Quantum free energy of two quartic wells joined by a spring at T = 1/2

With ħ and Boltzmann's constant 1, H = (p_x² + p_y²)/2 + V on the whole plane, and V = (x − y)² + x⁴ + 2y⁴. Bound F = −T ln Z, where Z = tr e^(−H/T).

Bounds are rounded outwards (lower ones down, upper ones up), and the gaps between them come from the printed numbers, unless stated otherwise.

Expanded, V = x⁴ + 2y⁴ + x² − 2xy + y².

Take a Gaussian state centred at 0 with covariances [1/4, 1/20; 1/20, 1/5] in position and [8/7, −3/14; −3/14, 19/14] in momentum. By Wick, ⟨x⁴⟩ = 3/16, ⟨y⁴⟩ = 3/25, ⟨x²⟩ = 1/4, ⟨xy⟩ = 1/20 and ⟨y²⟩ = 1/5, so ⟨H⟩ = 5/4 + 3/16 + 6/25 + 1/4 − 1/10 + 1/5 = 811/400. The covariances' product has eigenvalues (n + ½)² = (75 − 2√5)/280, (75 + 2√5)/280, and those Bose occupations give the entropy S = Σ[(n + 1)ln(n + 1) − n ln n] ≈ 0.15896. Any state has ⟨H⟩ − TS ≥ F (Gibbs–Bogoliubov), so F ≤ 1.9481.

Oscillator states |n,m⟩ of frequencies 7/3 and 8/3 have ⟨H⟩ ≈ 0.275510n² + 0.421875m² + 1.87075n + 2.13021m + 2.00048, whose lowest values are 2.000, 4.147, 4.553, 6.699, 6.844, 7.948. By Peierls's inequality their Boltzmann factors sum to at most Z, so all those with n, m ≤ 17 together give F ≤ 1.9907.

From below, V = (5/3)x² − 2xy + (7/3)y² − 1/3 + P with P = (x² − 1/3)² + 2(y² − 1/3)² ≥ 0. Dropping P lowers every level, and leaves a harmonic well with floor −1/3, Hessian [10/3, −2; −2, 14/3] and ω² = (12 − 2√10)/3, (12 + 2√10)/3. The floor plus Σ T ln(2 sinh(ω/2T)), about −0.33333 + 0.65471 + 1.23216, gives F ≥ 1.5535.

Golden–Thompson, tr e^(A+B) ≤ tr e^A e^B, puts F above its classical value: Z ≤ (T/2π) ∫e^(−V/T). The first factor is 0.07958, and interval arithmetic puts the integral at most 1.1763, so F ≥ 1.1843.

Jensen's inequality for paths about their centroid (Feynman–Hibbs) smears V with variance 1/(12T) = 1/6 into x⁴ + 2y⁴ + 2x² − 2xy + 3y² + 7/12. The same formula then bounds Z from below, with an integral of at least 0.18524, so F ≤ 2.1086.

Another split, picked for its gap in a larger basis, is V = 4x² − 2xy + 5y² − 17/4 + P with P = (x² − 3/2)² + 2(y² − 1)². Now keep P, and let Π project on the harmonic well's states of few quanta. The levels of ΠHΠ bound F from above. Replacing P by the smaller PΠ(ΠPΠ)⁻¹ΠP (Bazley–Fox) bounds it from below, and changes only finitely many harmonic levels, so the rest sum exactly. Gaps are relative to the estimated mean energy above V's minimum, Δ ≈ 2.00.
quanta | states | F ≥ | F ≤ | gap/Δ | time
1 | 3 | 1.835 | 2.031 | 9.8% | <0.01 s
2 | 6 | 1.919 | 1.936 | 0.85% | <0.01 s
4 | 15 | 1.9239 | 1.9256 | 0.085% | <0.01 s
6 | 28 | 1.92432 | 1.92452 | 0.010% | <0.01 s
8 | 45 | 1.924364 | 1.924384 | 0.0010% | 0.01 s
12 | 91 | 1.9243688 | 1.9243693 | 2.5×10⁻⁵% | 0.03 s
With 15 states the first levels lie in [1.9391, 1.9398], [3.75, 3.79], [4.70, 4.74], [5.91, 5.98], [6.94, 7.01], [7.80, 7.88]. With the first split, 45 states would leave an unrounded gap of 0.027% of Δ.

These are the bounds on F over a range of temperatures, with each simple method's parameters chosen anew.
T | harmonic: F ≥ | classical: F ≥ | 91 states | Gaussian: F ≤ | Peierls: F ≤ | Hibbs: F ≤
1 | 1.216 | 1.222 | [1.712, 1.713] | 1.757 | 1.806 | 1.753
1/2 | 1.553 | 1.184 | [1.924, 1.925] | 1.949 | 1.991 | 2.109
1/4 | 1.596 | 0.882 | [1.939, 1.940] | 1.959 | 1.998 | 2.873
1/8 | 1.598 | 0.587 | [1.939, 1.940] | 1.959 | 1.997 | 6.178